Two-electron density-matrix bounds for cyanamide (H₂NCN), (10e, 10o)

The model geometry is Cs, with these bond lengths in Å: C–N1 1.33; C–N2 1.16; N1–H1, N1–H2 1.01. Angles: N1–C–N2 180°, H1–N1–C 118°, H1–N1–H2 116°. H is the Coulomb Hamiltonian of 10 electrons in the 10 natural orbitals of a ¹A′ CASSCF/def2-SVP solution, with 6 inner orbitals (6 a′) kept full. This finite model is defined by its integrals in double precision, and its lower bounds say nothing about the continuum.

Orbitals (Cs labels; main atomic weights):
1 (a′): σ(N–H); N1 2p 39%, H 1s 33%
2 (a″): σ(N–H); N1 2p 61%, H 1s 35%
3 (a′): σ(C–N2); N2 2p 56%, C 2p 21%
4 (a′): π(C–N2); N2 2p 59%, C 2p 37%
5 (a″): π(C–N2); N2 2p 52%, C 2p 46%
6 (a″): π*(C–N2); C 2p 49%, N2 2p 48%
7 (a′): π*(C–N2); C 2p 52%, N2 2p 39%
8 (a′): σ*(C–N2); C 2s 40%, N2 2p 23%, N2 2s 16%
9 (a′): σ*(N–H); H 1s 51%, N1 2s 20%, non-valence 10%
10 (a″): σ*(N–H); H 1s 58%, N1 2p 35%

The determinant Φ with occupations |2222200000⟩ lies at −147.7933 hartree. E is H's lowest singlet eigenvalue, in millihartree (mEh) from there, and −E will be called the correlation energy. How closely does each positivity condition bound E, and what does it forbid?

Energy bounds are rounded outwards (lower ones down, upper ones up). The gaps and percentages that follow come from the printed numbers, and are rounded down where marked ≥.

⟨H⟩ is linear in the one- and two-electron density matrices (the moments), so its minimum under conditions that every state obeys is a lower bound, here certified in interval arithmetic. The minimizing moments are called the optimum. With annihilators a, occupations n = a†a and their total N, ⟨B†B⟩ ≥ 0 for any linear combination B of monomials aa (D), a†a† (Q) or a†a (G). For aaa (T1) or a†aa (T2), the three-electron terms cancel in ⟨B†B + BB†⟩ ≥ 0. The moments are spin-invariant, and obey the sum rules ⟨X(N − 10)⟩ = ⟨XS_z⟩ = 0 for X = 1 or a†a. So the 10 electrons form 15 singlet and 30 triplet pairs, as do the 10 holes. The 1,358 distinct moments fill blocks of these sizes.
operators | A′ | A″
D, Q, spin 0 | 31 | 24
D, Q, spin 1 | 21 | 24
G, spin 0 | 52 | 48
G, spin 1 | 52 | 48
T1, spin 1/2 | 166 | 164
T1, spin 3/2 | 56 | 64
T2, spin 1/2 | 504 | 496
T2, spin 3/2 | 222 | 228

H couples Φ by V = 247 mEh to a function with occupations |2221111000⟩ that lies Δ = 1271 above it, so those two alone reach about Δ/2 − √(V² + Δ²/4) = −46. Full CI (9,772 ¹A′ functions) gives a state Ψ with the leading weights |2222200000⟩ 0.920, |2221111000⟩ 0.017, |2222020000⟩ 0.015, |2220202000⟩ 0.012, |1122200011⟩ 0.0063, |2212110100⟩ 0.0060 and occupations 1.983, 1.981, 1.981, 1.947, 1.941, 0.059, 0.053, 0.020, 0.018, 0.018. Ψ proves E ≤ −160.844 and is numerically exact, so a lower bound's gap to that is its own slack. Among cheaper upper bounds, CISD (183 functions) gives −149.1, CISDT (1,035 functions) gives −149.3 and CISDTQ (3,333 functions) gives −160.47.

In the ladder, Pauli caps each spin orbital at one electron. An eigenvalue is the least value of a condition's mean square over B with coefficients of norm 1, and the last column has those below −10⁻⁵ of the next two conditions, at each optimum.
conditions | E ≥ | gap | gap over −E | seconds | eigenvalues
D | −10971 | 10810.156 | 6721% | 0.7 | Q −4.0, G −20
D+Pauli | −7350 | 7189.156 | 4470% | 0.7 | Q −1.0, G −7.0
DQ | −1962 | 1801.156 | 1120% | 0.8 | G −3.5, T1 −0.50
DG | −175.64 | 14.796 | 9.2% | 1.2 | Q −0.030, T1 −0.034
DQG | −170.53 | 9.686 | 6.0% | 1.3 | T1 −0.0075, T2 −0.018
DQG+T1 | −165.40 | 4.556 | 2.8% | 3.3 | T2 −0.0051
DQG+T2 | −161.622 | 0.778 | 0.48% | 33 | –
DQG+T1+T2 | −161.622 | 0.778 | 0.48% | 39 | –

D alone lets orbital 3 [σ(C–N2)] hold 4.65 electrons, and Pauli closes 33% of the D gap.

The D+Pauli optimum violates Q, for example on orbitals 1, 2 [σ(N–H)]. For B = a†₁↑a†₂↑, B†B = (1−n₁↑)(1−n₂↑) = 1 − n₁↑ − n₂↑ + n₁↑n₂↑ has the rounded mean 0.000 in Ψ, but −0.888 in that optimum. In all, Q closes 75% of the D+Pauli gap. Imposing this inequality alone gives E ≥ −6414, or 17% of the gain from Q. All of Q on these 2 orbitals gives E ≥ −6000, or 25% of that gain.

The DQ optimum violates G, for example on orbitals 3 [σ(C–N2)], 5 [π(C–N2)] and 9, 10 [σ*(N–H)]. Take B₁ = a†₃↑a₁₀↓ and B₂ = a†₅↑a₉↓.
rounded mean of | Ψ | DQ
B₁†B₁ = (1−n₃↑)n₁₀↓ = n₁₀↓ − n₃↑n₁₀↓ | 0.000 | −0.023
B₂†B₂ = (1−n₅↑)n₉↓ = n₉↓ − n₅↑n₉↓ | 0.000 | −0.073
B₁†B₂ = a†₁₀↓a₃↑a†₅↑a₉↓ = −a†₅↑a†₁₀↓a₉↓a₃↑ | 0.000 | 0.677
The last column's −0.073 for B₂ is already impossible, and the cross term makes it worse. For B = B₁ − B₂, ⟨B†B⟩ = −0.023 − 0.073 − 2×0.677 = −1.450, against 0.000 in Ψ. In all, G closes 99.5% of the DQ gap. Imposing this 2×2 block alone gives E ≥ −1959, or 0.2% of the gain from G. All of G on these 4 orbitals gives E ≥ −1956, or 0.3% of that gain.

The DG optimum violates Q, for example on orbitals 4 [π(C–N2)] and 7 [π*(C–N2)]. Take B₁ = a†₇↑a†₇↓ and B₂ = a†₄↑a†₄↓.
rounded mean of | Ψ | DG
B₁†B₁ = (1−n₇↑)(1−n₇↓) = 1 − n₇↑ − n₇↓ + n₇↑n₇↓ | 0.9614 | 0.9621
B₂†B₂ = (1−n₄↑)(1−n₄↓) = 1 − n₄↑ − n₄↓ + n₄↑n₄↓ | 0.0143 | 0.0133
B₁†B₂ = a₇↓a₇↑a†₄↑a†₄↓ = a†₄↑a†₄↓a₇↓a₇↑ | −0.1130 | −0.1277
In the last column the cross term's size exceeds the Cauchy–Schwarz limit √(0.9621×0.0133) = 0.1131. For B = B₁ + 6B₂, ⟨B†B⟩ = 0.9621 + 36×0.0133 − 12×0.1277 = −0.0915, against 0.1202 in Ψ. In all, Q closes 35% of the DG gap. Imposing this 2×2 block alone gives E ≥ −175.57, or 1.4% of the gain from Q. All of Q on these 2 orbitals gives E ≥ −175.57, or 1.4% of that gain.

The DQG optimum violates T1, for example on orbitals 1 [σ(N–H)], 4 [π(C–N2)] and 7 [π*(C–N2)]. Take B₁ = a₄↓a₄↑a₁↑ and B₂ = a₇↓a₇↑a₁↑ (braces are anticommutators).
rounded mean of | Ψ | DQG
{B₁†, B₁} = n₁↑n₄↑n₄↓ + (1−n₁↑)(1−n₄↑)(1−n₄↓) = 1 − n₁↑ − n₄↑ − n₄↓ + n₁↑n₄↑ + n₁↑n₄↓ + n₄↑n₄↓ | 0.9535 | 0.9610
{B₂†, B₂} = n₁↑n₇↑n₇↓ + (1−n₁↑)(1−n₇↑)(1−n₇↓) | 0.0218 | 0.0112
{B₁†, B₂} = [n₁↑ + (1−n₁↑)]a†₄↑a†₄↓a₇↓a₇↑ = a†₄↑a†₄↓a₇↓a₇↑ | −0.1130 | −0.1157
In the last column the cross term's size exceeds the Cauchy–Schwarz limit √(0.9610×0.0112) = 0.1037. For B = B₁ + 7B₂, ⟨B†B + BB†⟩ = 0.9610 + 49×0.0112 − 14×0.1157 = −0.1100, against 0.4397 in Ψ. In all, T1 closes 53% of the DQG gap. Imposing this 2×2 block alone gains next to nothing. All of T1 on these 3 orbitals gives E ≥ −170.48, or 1.0% of the gain from T1.

The DQG optimum violates T2, for example on orbitals 1 [σ(N–H)], 4 [π(C–N2)] and 7 [π*(C–N2)]. Take B₁ = a†₁↓a₇↓a₇↑ and B₂ = a†₁↓a₄↓a₄↑.
rounded mean of | Ψ | DQG
{B₁†, B₁} = (1−n₁↓)n₇↑n₇↓ + n₁↓(1−n₇↑)(1−n₇↓) = n₁↓ − n₁↓n₇↑ − n₁↓n₇↓ + n₇↑n₇↓ | 0.9538 | 0.9618
{B₂†, B₂} = (1−n₁↓)n₄↑n₄↓ + n₁↓(1−n₄↑)(1−n₄↓) | 0.0220 | 0.0118
{B₁†, B₂} = [(1−n₁↓) + n₁↓]a†₇↑a†₇↓a₄↓a₄↑ = a†₇↑a†₇↓a₄↓a₄↑ | −0.1130 | −0.1157
In the last column the cross term's size exceeds the Cauchy–Schwarz limit √(0.9618×0.0118) = 0.1065. For B = B₁ + 7B₂, ⟨B†B + BB†⟩ = 0.9618 + 49×0.0118 − 14×0.1157 = −0.0798, against 0.4498 in Ψ. In all, T2 closes 92% of the DQG gap. Imposing this 2×2 block alone gains next to nothing. All of T2 on these 3 orbitals gains next to nothing.

T2 closes 83% of the DQG+T1 gap. Its eigenvalue −0.0051 at that optimum belongs to B = 0.48 n₆↑a₅↑ − 0.33 a†₇↑a₆↑a₄↑ + 0.29 n₆↓a₅↑ − 0.24 n₅↓a₅↑ − 0.21 a†₇↓a₆↑a₄↓ + …

The optima's moments, here and above, are uncertified. In this selection, n with no arrow counts both spins, and S is an orbital's spin.
rounded mean of | Ψ | DQG+T1+T2 | DQG+T1 | DQG | DQ
n₁ | 1.983 | 1.983 | 1.983 | 1.981 | 1.006
n₂ | 1.981 | 1.981 | 1.980 | 1.979 | 1.004
n₃ | 1.981 | 1.980 | 1.979 | 1.978 | 1.334
n₄ | 1.947 | 1.946 | 1.943 | 1.942 | 1.333
n₅ | 1.941 | 1.940 | 1.937 | 1.935 | 1.330
n₆ | 0.059 | 0.060 | 0.063 | 0.066 | 0.669
n₇ | 0.053 | 0.054 | 0.057 | 0.058 | 0.665
n₈ | 0.020 | 0.020 | 0.021 | 0.022 | 0.683
n₉ | 0.018 | 0.018 | 0.019 | 0.019 | 0.980
n₁₀ | 0.018 | 0.018 | 0.018 | 0.020 | 0.996
a†₆↑a†₆↓a₅↓a₅↑ | −0.125 | −0.125 | −0.129 | −0.129 | −0.208
a†₇↑a†₇↓a₄↓a₄↑ | −0.113 | −0.114 | −0.118 | −0.116 | −0.273
a†₁₀↑a†₁₀↓a₂↓a₂↑ | −0.065 | −0.065 | −0.066 | −0.074 | 0.010
S₄·S₇ | −0.015 | −0.014 | −0.016 | −0.015 | 0.138
S₅·S₆ | −0.015 | −0.014 | −0.016 | −0.015 | −0.024

So −161.622 ≤ E ≤ −160.844. CISD provably holds at least 149.1/170.53 ≥ 87.4% of the correlation energy by DQG, and 149.1/161.622 ≥ 92.2% by DQG+T1+T2.